A bulk exciton with Rashba coupling in both bands

In effective atomic units, H = ½p² + 0.25(σ_xp_y − σ_yp_x) − 0.2(τ_xp_y − τ_yp_x) − 1/r describes the relative motion at zero total momentum, with Pauli matrices σ and τ for the two carriers and no exchange. Enclose E, the lowest level with J_z = L_z + (σ_z + τ_z)/2 = 0, even parity under x → −x combined with σ_xτ_x and even parity in z, in the 3D continuum.

Bounds are rounded outwards (lower ones down, upper ones up). Gaps and percentages come from the printed numbers.

The mirror parity makes the two helicities equal, so the couplings add. Without the attraction, H₀ has in this sector the lowest band ½p² − √((0.05p_y)² + (0.05p_x)²). Its minimum is at |p| = 0.05, where the energy is E₀ = −0.05²/2 = −0.00125. Below, a label (m, spin) stands for its normalized projection on the mirror sector, so that m = 0 with ↑↓ has the spinor (|↑↓⟩ + |↓↑⟩)/√2.

Absorbing the coupling into a matrix gauge field costs at most (0.2025 + 0.2025)/2, so the diamagnetic inequality gives E ≥ −0.5 − 0.2025 = −0.7025. Giving 0.475p² to the attraction puts its lowest level in this sector, n = 1, at −0.5/0.95. Then the band of H₀ − 0.475p² starts at −0.05²/0.1 = −0.025. Together, E ≥ −0.5514. From above, the trial function e^(−λr) with nℓ, m, spin = 1s, 0, ↑↓ has ⟨H⟩ = 0.5λ² − λ, and λ = 1 gives E ≤ −0.5.

To prove E ≥ ε, show that H − ε has no negative eigenvalue. For a share t of the kinetic energy, write H − ε = [t(p² + λ²)/2 − 1/r] + W. The bracket is diagonal in the Sturmians, which are Coulomb functions with the common exponent λ and ⟨1/r⟩ = 1. Its entries are tλn − 1, with n = radial nodes + ℓ + 1, so only the first few are negative. If W ≥ 0, then W ≥ WP(PWP)⁻¹PW for any projector P (Aronszajn), and with P on a few Sturmians that leaves a finite matrix. For one function φ, with w = ⟨s, Wφ⟩ on each Sturmian s, the determinant changes sign, so that one negative eigenvalue is lifted, if ⟨φ, Wφ⟩ + Σw²/(tλn − 1) < 0. Sturmians left out of a table have w = 0.

Take t = 0.952, λ = 1 and ε = −0.5027. Then the band of H₀ − 0.476p² starts at −0.05²/0.096 = −5/192. That is at least ε + tλ²/2 = −0.0267, so W ≥ 0. For the single Sturmian φ with nℓ, m, spin = 1s, 0, ↑↓,
  Wφ = [0.048/r + 0.0027 + 0.25(σ_xp_y − σ_yp_x) − 0.2(τ_xp_y − τ_yp_x)]φ.
The table has each operator's element between s and φ at λ = 1. By scaling, w is their sum with the weights 0.0027, 0.25 and −0.2, plus 0.048 for s = φ.
s (nℓ, m, spin) | overlap | σ_xp_y − σ_yp_x | τ_xp_y − τ_yp_x | w | tλn − 1 | w²/(tλn − 1)
1s, 0, ↑↓ | 1 | 0 | 0 | 0.05070 | −0.048 | −0.05355
2s, 0, ↑↓ | −√2/2 | 0 | 0 | −0.001909 | 0.904 | 4.0e-6
2p, 1, ↓↓ | 0 | −1 | −1 | −0.05000 | 0.904 | 0.002765
The last column and ⟨φ, Wφ⟩ = 0.05070 add up to −8.1e-5 < 0. That lifts the bracket's only negative entry, so E ≥ −0.5027.

Now P takes all Sturmians with n ≤ N. The upper bound is Rayleigh–Ritz's in the same shells, with its own λ, and both are checked in interval arithmetic.
N | functions | λ | t | lower | upper | gap/binding | seconds, given λ
1 | 1 | 1 | 0.952 | −0.50263 | −0.5000 | 0.0052 | 0.008
2 | 3 | 1 | 0.95 | −0.50249399 | −0.5024906 | 6.8e-6 | 0.008
3 | 6 | 1 | 0.95 | −0.5024938018 | −0.5024937964 | 1.1e-8 | 0.007
The binding energy obeys 0.5012437964 ≤ E₀ − E ≤ 0.5012438018, and relative gaps use its lower end. The earlier lower bounds fall short of the best upper one by 40% (diamagnetic inequality), 9.8% (shared kinetic energy) and 0.041% (one-function projection).

Perturbation theory from −1/2 adds −0.0025 (ℓ = 1) at second order. Its total, −0.50250000, is below the best lower bound by 0.0012% of the binding energy.

The best Ritz function's moments (uncertified), with the first trial's in brackets, are ⟨1/r⟩ ≈ 1.00 (1.00), ⟨r⟩ ≈ 1.50 (1.50), ⟨σ_xp_y − σ_yp_x⟩ ≈ −0.0995 (0), ⟨τ_xp_y − τ_yp_x⟩ ≈ −0.0995 (0) and ⟨σ·τ⟩ ≈ 1.00 (1.00).

Varying a factor on the coupling:
factor | E₀ | binding at least | at most
0.3 | −0.0001125 | 0.50011 | 0.50012
0.7 | −0.0006125 | 0.50061 | 0.50062
1 | −0.00125 | 0.50124 | 0.50125
1.4 | −0.00245 | 0.50242 | 0.50243

The sector's lowest level of H + g(σ_xp_y − σ_yp_x) is concave in g, and its slope is the mean ⟨σ_xp_y − σ_yp_x⟩. So the chords between lower bounds at ±g and E ≤ −0.5024937964 enclose that mean.
g | lower at g | lower at −g | mean ≥ | ≤
0.07 | −0.5142021300 | −0.5003998403 | −0.17 | −0.02
0.007 | −0.5032385575 | −0.5018456023 | −0.107 | −0.092
0.0008 | −0.5025740373 | −0.5024148276 | −0.1004 | −0.0987